Is (t, d, μ⁻) bound?

With rounded mass ratios and Coulomb forces alone, (t, d, μ⁻) has masses 27, 18 and 1 and charges 1, 1 and −1. In the 3D continuum (ħ = 1),
H = p₁²/54 + p₂²/36 + p₃²/2 + 1/r₁₂ − 1/r₁₃ − 1/r₂₃.
E is the bottom of the spectrum at zero total momentum.

Final and intermediate bounds are rounded outwards (lower ones down, upper ones up), with their coefficients rounded in the safe direction. Percentages come from the printed numbers.

1. The threshold. The atom 13 has reduced mass 27/28 and energy −27/56 and the atom 23 has reduced mass 18/19 and energy −9/19, so binding means E < −27/56 ≈ −0.48214.

2. One exponential. Any state's mean energy bounds E from above. Put r₁₂ = x + y, r₁₃ = x + z, r₂₃ = y + z, with volume r₁₂r₁₃r₂₃ dx dy dz. For the weight exp(−αx − βy − γz), let Π = αβγ. In units of 1/Π³, the overlap (the integral of 1) is 2(α + β + γ)(αβ + αγ + βγ) − 4Π, and the integral of 1/r₁₂ is 2α²β² + (α + β + γ)Π. By parts, ψ = e^(−F) has ⟨p²⟩ = ⟨∇²F⟩/2. Between two exponentials with exponents a, b and a′, b′ at a particle, its p² gives (a + b)(a′ + b′) − (ab′ + a′b)(1 − cos θ), with θ the angle there, and the integral of 1 − cos θ₁ is 4α²(β + γ). Take ψ = exp(−r₁₂/2 − 13r₁₃/2).
ψ² has (α, β, γ) = (14, 1, 13), Π = 182 and overlap 2·28·209 − 4·182 = 10976. 1/r₁₂ gives 2·14² + 5096 = 5488, 1/r₁₃ gives 2·182² + 5096 = 71344 and 1/r₂₃ gives 2·13² + 5096 = 5434.
Then p₁² gives (1/2)·5488 + (13/2)·71344 = 466480, p₂² gives (1/2)·5488 = 2744 and p₃² gives (13/2)·71344 = 463736. The kinetic energy is (1/54)·466480 + (1/36)·2744 + (1/2)·463736 = 6495734/27 and the net attraction is −5488 + 71344 + 5434 = 71290.
Multiplying the exponents by λ gives ⟨H⟩ ≤ 21.9190λ² − 6.49508λ. At λ ≈ 0.1482, E ≤ −6.49508²/(4·21.9190) ≤ −0.48115. That is 0.21% above −27/56.

3. Two exponentials. Take ψ = φ + 2χ/3, with φ = exp(−r₁₂ − 2r₁₃ − 8r₂₃) and χ = exp(−r₁₂ − 8r₁₃ − r₂₃).
φ² has (α, β, γ) = (6, 18, 20), Π = 2160 and overlap 2·44·588 − 4·2160 = 43104. 1/r₁₂ gives 2·108² + 95040 = 118368, 1/r₁₃ gives 2·120² + 95040 = 123840 and 1/r₂₃ gives 2·360² + 95040 = 354240.
Then p₁² gives 118368 + 2·123840 = 366048, p₂² gives 118368 + 8·354240 = 2952288 and p₃² gives 2·123840 + 8·354240 = 3081600. The kinetic energy is (1/54)·366048 + (1/36)·2952288 + (1/2)·3081600 = 4888760/3 and the net attraction is −118368 + 123840 + 354240 = 359712.
φχ has (α, β, γ) = (12, 11, 19), Π = 2508 and overlap 2·42·569 − 4·2508 = 37764. 1/r₁₂ gives 2·132² + 105336 = 140184, 1/r₁₃ gives 2·228² + 105336 = 209304 and 1/r₂₃ gives 2·209² + 105336 = 192698. The three 1 − cos θ give 17280, 15004 and 33212.
Then p₁² gives 27·37764 − 10·17280 = 846828, p₂² gives 18·37764 − 9·15004 = 544716 and p₃² gives 90·37764 − 66·33212 = 1206768. The kinetic energy is (1/54)·846828 + (1/36)·544716 + (1/2)·1206768 = 634197 and the net attraction is −140184 + 209304 + 192698 = 261818.
χ² has (α, β, γ) = (18, 4, 18), Π = 1296 and overlap 2·40·468 − 4·1296 = 32256. 1/r₁₂ gives 2·72² + 51840 = 62208, 1/r₁₃ gives 2·324² + 51840 = 261792 and 1/r₂₃ gives 2·72² + 51840 = 62208.
Then p₁² gives 62208 + 8·261792 = 2156544, p₂² gives 62208 + 62208 = 124416 and p₃² gives 8·261792 + 62208 = 2156544. The kinetic energy is (1/54)·2156544 + (1/36)·124416 + (1/2)·2156544 = 1121664 and the net attraction is −62208 + 261792 + 62208 = 261792.
Relative to φ², the other two have the weights (4/3)·(180/209)³ ≈ 0.8517603 and (4/9)·(5/3)³ = 500/243. The sums are about 141640.2 for the norm, 4477721 for the kinetic energy and 1121385 for the attraction.
Multiplying the exponents by λ gives ⟨H⟩ ≤ 31.6134λ² − 7.91713λ. At λ ≈ 0.1252, E ≤ −7.91713²/(4·31.6134) ≤ −0.49568.

Result: E ≤ −0.49568. The system is bound by at least 0.49568 − 27/56 ≥ 0.01353, or about 2.8% of the atom's binding energy, which step 2's state missed. A large basis gives −0.53831 (uncertified), so the proof finds about 24% of the binding.
Step 3's state has ⟨1/r₁₂⟩ ≤ 0.324, ⟨1/r₁₃⟩ ≈ 0.743 and ⟨1/r₂₃⟩ ≈ 0.571. So it stays below −27/56 while the coefficient of 1/r₁₂ is under 1 + 0.01353/0.324 ≥ 1.041.